Concavity between exact solutions for a sextic potential in five dimensions

(a) A particle in five dimensions has H = −∇² + V with V = r⁶/4 − r⁴ − 4r² (ħ²/2m = 1). E₀ is its lowest energy with angular momentum ℓ = 1. Enclose E₀ using nearby potentials whose lowest states are known in closed form.
(b) As in (a), with V = r⁶ − 2r⁴ − 9r².
(c) As in (a), with V = 4r⁶ − 4r⁴ − 19r².

Bounds, including those on roots, are rounded outwards (lower ones down, upper ones up). Gaps and percentages come from the rounded numbers as printed.

(a) Writing ψ = rYf(r), with Y a spherical harmonic, makes f a radial function in 7 dimensions, with ∇²f = f″ + 6f′/r and weight r⁶.

Let λ be the coefficient of r² in V, here −4. The lowest level E(λ) is a minimum of linear functions, so it is concave. With φ = e^(r²/2 − r⁴/8),
  Hφ = [(λ + 7/2)r² − 7]φ
  H(r²φ) = [(λ + 11/2)r⁴ − 11r² − 14]φ
  H(r⁴φ) = [(λ + 15/2)r⁶ − 15r⁴ − 36r²]φ
At λ = −2N − 7/2, H keeps polynomials of degree N in r², times φ. The N + 1 eigenfunctions so found have at most N nodes, so they are the lowest.

N = 0, λ = −7/2: E = −7.

N = 1, λ = −11/2: the matrix [[−7, −14], [−2, −11]] has the characteristic polynomial E² + 18E + 49, with lowest root −9 − 4√2, between −14.6569 and −14.6568.

N = 2, λ = −15/2: the matrix [[−7, −14, 0], [−4, −11, −36], [0, −2, −15]] has the characteristic polynomial E³ + 33E² + 219E − 189, with lowest root between −23.2164 and −23.2163.

The chord from N = 0 to 1 lies under the curve, so E₀ ≥ (3/4)(−7) + (1/4)(−14.6569) ≥ −8.9143. The chord from N = 2 to 1, continued, lies over it: E₀ ≤ (7/4)(−14.6568) − (3/4)(−23.2164) ≤ −8.2371.

A trial state does better. Take f = φ = r⁸ e^(−3r²/2), so that f′/φ = 8/r − 3r. Averaging over the normalized φ², ⟨rⁿ⁺²⟩/⟨rⁿ⟩ = (n + 23)/6, so ⟨1/r²⟩ = 2/7, ⟨r²⟩ = 23/6, ⟨r⁴⟩ = 575/36 and ⟨r⁶⟩ = 575/8. Then
  kinetic = ⟨9r² − 48 + 64/r²⟩ = 69/2 − 48 + 128/7 = 67/14
  potential = ⟨r⁶/4 − r⁴ − 4r²⟩ = 575/32 − 575/36 − 46/3 = −3841/288
and E₀ ≤ 67/14 − 3841/288 = −17239/2016 < −8.5510.

So −8.9143 ≤ E₀ ≤ −8.5510, a gap of 5.1% of the height above the bottom of the well (7.18). Numerically (uncertified) E₀ ≈ −8.82392. On the same scale the lower bound misses it by 1.3%, and the upper bounds −8.2371 and −8.5510 by 8.2% and 3.8%.

(b) Let λ be the coefficient of r² in V, here −9. With φ = e^(r²/2 − r⁴/4),
  Hφ = [(λ + 8)r² − 7]φ
  H(r²φ) = [(λ + 12)r⁴ − 11r² − 14]φ
  H(r⁴φ) = [(λ + 16)r⁶ − 15r⁴ − 36r²]φ
At λ = −4N − 8, H keeps polynomials of degree N in r², times φ.

N = 0, λ = −8: E = −7.

N = 1, λ = −12: the matrix [[−7, −14], [−4, −11]] has the characteristic polynomial E² + 18E + 21, with lowest root −9 − 2√15, between −16.746 and −16.7459.

N = 2, λ = −16: the matrix [[−7, −14, 0], [−8, −11, −36], [0, −4, −15]] has the characteristic polynomial E³ + 33E² + 91E − 1533, with lowest root between −27.7229 and −27.7228.

The chord from N = 0 to 1 lies under the curve, so E₀ ≥ (3/4)(−7) + (1/4)(−16.746) ≥ −9.4365. The chord from N = 2 to 1, continued, lies over it: E₀ ≤ (7/4)(−16.7459) − (3/4)(−27.7229) ≤ −8.5131.

A trial state does better. Take f = φ = r⁶ e^(−2r²), so that f′/φ = 6/r − 4r. Averaging over the normalized φ², ⟨rⁿ⁺²⟩/⟨rⁿ⟩ = (n + 19)/8, so ⟨1/r²⟩ = 8/17, ⟨r²⟩ = 19/8, ⟨r⁴⟩ = 399/64 and ⟨r⁶⟩ = 9177/512. Then
  kinetic = ⟨16r² − 48 + 36/r²⟩ = 38 − 48 + 288/17 = 118/17
  potential = ⟨r⁶ − 2r⁴ − 9r²⟩ = 9177/512 − 399/32 − 171/8 = −8151/512
and E₀ ≤ 118/17 − 8151/512 = −78151/8704 < −8.9787.

So −9.4365 ≤ E₀ ≤ −8.9787, a gap of 4.5% of the height above the bottom of the well (10.1). Numerically (uncertified) E₀ ≈ −9.31555. On the same scale the lower bound misses it by 1.2%, and the upper bounds −8.5131 and −8.9787 by 7.9% and 3.3%.

(c) Let λ be the coefficient of r² in V, here −19. With φ = e^(r²/2 − r⁴/2),
  Hφ = [(λ + 17)r² − 7]φ
  H(r²φ) = [(λ + 25)r⁴ − 11r² − 14]φ
  H(r⁴φ) = [(λ + 33)r⁶ − 15r⁴ − 36r²]φ
At λ = −8N − 17, H keeps polynomials of degree N in r², times φ.

N = 0, λ = −17: E = −7.

N = 1, λ = −25: the matrix [[−7, −14], [−8, −11]] has the characteristic polynomial E² + 18E − 35, with lowest root −9 − 2√29, between −19.7704 and −19.7703.

N = 2, λ = −33: the matrix [[−7, −14, 0], [−16, −11, −36], [0, −8, −15]] has the characteristic polynomial E³ + 33E² − 165E − 4221, with lowest root between −34.217 and −34.2169.

The chord from N = 0 to 1 lies under the curve, so E₀ ≥ (3/4)(−7) + (1/4)(−19.7704) ≥ −10.1926. The chord from N = 2 to 1, continued, lies over it: E₀ ≤ (7/4)(−19.7703) − (3/4)(−34.217) ≤ −8.9352.

A trial state does better. Take f = φ = r⁴ e^(−5r²/2), so that f′/φ = 4/r − 5r. Averaging over the normalized φ², ⟨rⁿ⁺²⟩/⟨rⁿ⟩ = (n + 15)/10, so ⟨1/r²⟩ = 10/13, ⟨r²⟩ = 3/2, ⟨r⁴⟩ = 51/20 and ⟨r⁶⟩ = 969/200. Then
  kinetic = ⟨25r² − 40 + 16/r²⟩ = 75/2 − 40 + 160/13 = 255/26
  potential = ⟨4r⁶ − 4r⁴ − 19r²⟩ = 969/50 − 51/5 − 57/2 = −483/25
and E₀ ≤ 255/26 − 483/25 = −6183/650 < −9.5123.

So −10.1926 ≤ E₀ ≤ −9.5123, a gap of 4.8% of the height above the bottom of the well (14.2). Numerically (uncertified) E₀ ≈ −10.03038. On the same scale the lower bound misses it by 1.1%, and the upper bounds −8.9352 and −9.5123 by 7.7% and 3.6%.